Bosons at fillings 2/3, 3 and 20 of graphene's N = 1 Landau level, above a metal gate

Spinless bosons on the infinite plane are confined to graphene's N = 1 Landau level, with ν particles per flux quantum. Lengths are in magnetic lengths. A metal plane at distance 2 gives each charge an opposite image. The pair potential is v(r) = 1/r − 1/√(r² + 16), with transform v̂(k) = 2π(1 − exp(−4k))/k. The level's form factor is F = 1 − (1/4)x, with x = k². We bound ε, the least interaction energy per particle less the uniform mean field, in this projected model.

Bounds are rounded outwards: lower ones and their terms down, and upper ones (the trial states' energies) up. Gaps and percentages come from the printed numbers.

The guiding centres Rⱼ have a structure factor s = ⟨|Σⱼ exp(ik·Rⱼ)|²⟩/N ≥ 0, averaged over angles and without the mean density's peak. Write x = k² and [f] = ∫s f exp(−x/2) dx. A particle has on average aₘ = 2ν − 2(−1)ᵐ + [Lₘ] ≥ 0 partners of relative angular momentum m, with Laguerre's Lₘ(x). The statistics make aₘ = 0 for odd m. With U = (1 − (1/4)x)² v̂/(4π), ε = ε₀ + [U]/2, where ε₀ = −½∫U exp(−x/2) dx = −0.3180, rounded down. Since s ≥ 0, any W ≤ U has [W] ≤ [U]. A certificate is a W whose moment the constraints bound from below. Interval arithmetic proves each inequality for all x > 0.

ν = 2/3.
W = −0.0058L₁ − 0.0055L₃ + 0.002L₅ + 0.0014L₆ + 0.0007L₇ = −0.0072 − 0.001x + 0.0392x²/2 − 0.067x³/6 + 0.0555x⁴/24 − 0.0251x⁵/120 + 0.0063x⁶/720 − 0.0007x⁷/5040 ≤ U

x | 0.5 | 1 | 2 | 3.8 | 7 | 11.1 | 18.9
U | 0.5094 | 0.2761 | 0.0881 | 0.0006 | 0.1063 | 0.4728 | 1.596
W | −0.0041 | 0.0023 | 0.0107 | 0.0005 | 0.0679 | 0.4669 | 1.403

So [W] = 0.02 + 0.0144ν + 0.0014a₆, and ε ≥ −0.3180 + 0.0148 = −0.3032.

ν = 3.
W = −0.0036L₁ − 0.0044L₃ + 0.0009L₅ = −0.0071 + 0.0123x − 0.0042x²/2 − 0.0046x³/6 + 0.0045x⁴/24 − 0.0009x⁵/120 ≤ U

x | 0.5 | 1 | 2 | 3.9 | 7 | 10 | 13.6
U | 0.5094 | 0.2761 | 0.0881 | 0.0002 | 0.1063 | 0.3558 | 0.7809
W | −0.0016 | 0.0025 | 0.0057 | 0.0001 | 0.0373 | 0.2642 | 0.7682

So [W] = 0.0142 + 0.0142ν, and ε ≥ −0.3180 + 0.0284 = −0.2896.

ν = 20. Use the same certificate.

So [W] = 0.0142 + 0.0142ν, and ε ≥ −0.3180 + 0.1491 = −0.1689.

From above, a condensate with one vortex in each cell of area 2π has ε = νΣU(G²) exp(−G²/2), over nonzero reciprocal vectors. The triangular lattice's first shells, of six each, have G² = 4π/√3 times 1, 3 and 4, where U = 0.1229, 2.114 and 3.632. The table sums all shells, unrounded, and its rectangular lattice is the best of 93 shapes tried.

State | ν = 2/3 | ν = 3 | ν = 20
triangular vortex lattice | 0.014 | 0.060 | 0.398
square vortex lattice | 0.011 | 0.049 | 0.323
rectangular vortex lattice, sides 1 : √2.75 | 0.006 | 0.026 | 0.170

Optimized lower bounds follow, first from the pair constraints up to a given m, and last with one group of them left out.

Constraints | ν = 2/3 | ν = 3 | ν = 20 | Time
s ≥ 0 alone | −0.318 | −0.318 | −0.318 | –
m ≤ 1 | −0.318 | −0.318 | −0.318 | 0.02 s
m ≤ 3 | −0.318 | −0.318 | −0.318 | 0.03 s
m ≤ 5 | −0.306 | −0.289 | −0.166 | 0.04 s
m ≤ 7 | −0.303 | −0.285 | −0.153 | 0.04 s
m ≤ 11 | −0.302 | −0.285 | −0.152 | 0.06 s
m ≤ 15 | −0.302 | −0.285 | −0.152 | 0.08 s
m ≤ 19 | −0.302 | −0.285 | −0.152 | 0.09 s
m ≤ 19 without the statistics' zeros | −0.318 | −0.318 | −0.318 | –
m ≤ 19 without aₘ ≥ 0 | −0.306 | −0.289 | −0.163 | –

With gaps relative to |ε₀|:
At ν = 2/3, −0.302 ≤ ε ≤ 0.006 (97%).
At ν = 3, −0.285 ≤ ε ≤ 0.026 (98%).
At ν = 20, −0.152 ≤ ε ≤ 0.170 (101%).

The first amplitudes at the relaxations' optima are uncertified, and 0 means under 0.0005.

m | 0 | 2 | 4 | 6
pseudopotential Vₘ | 0.489 | 0.186 | 0.0831 | 0.0513
ν = 2/3: aₘ with pair constraints | 0.37 | 2.52 | 5.95 | 0
in the best trial state | 1.75 | 2.52 | 4.44 | 0.45
ν = 3: aₘ with pair constraints | 6.54 | 11.04 | 22.70 | 0
in the best trial state | 7.90 | 11.33 | 20.00 | 2.02
ν = 20: aₘ with pair constraints | 51.42 | 73.84 | 141.99 | 0
in the best trial state | 52.64 | 75.57 | 133.31 | 13.46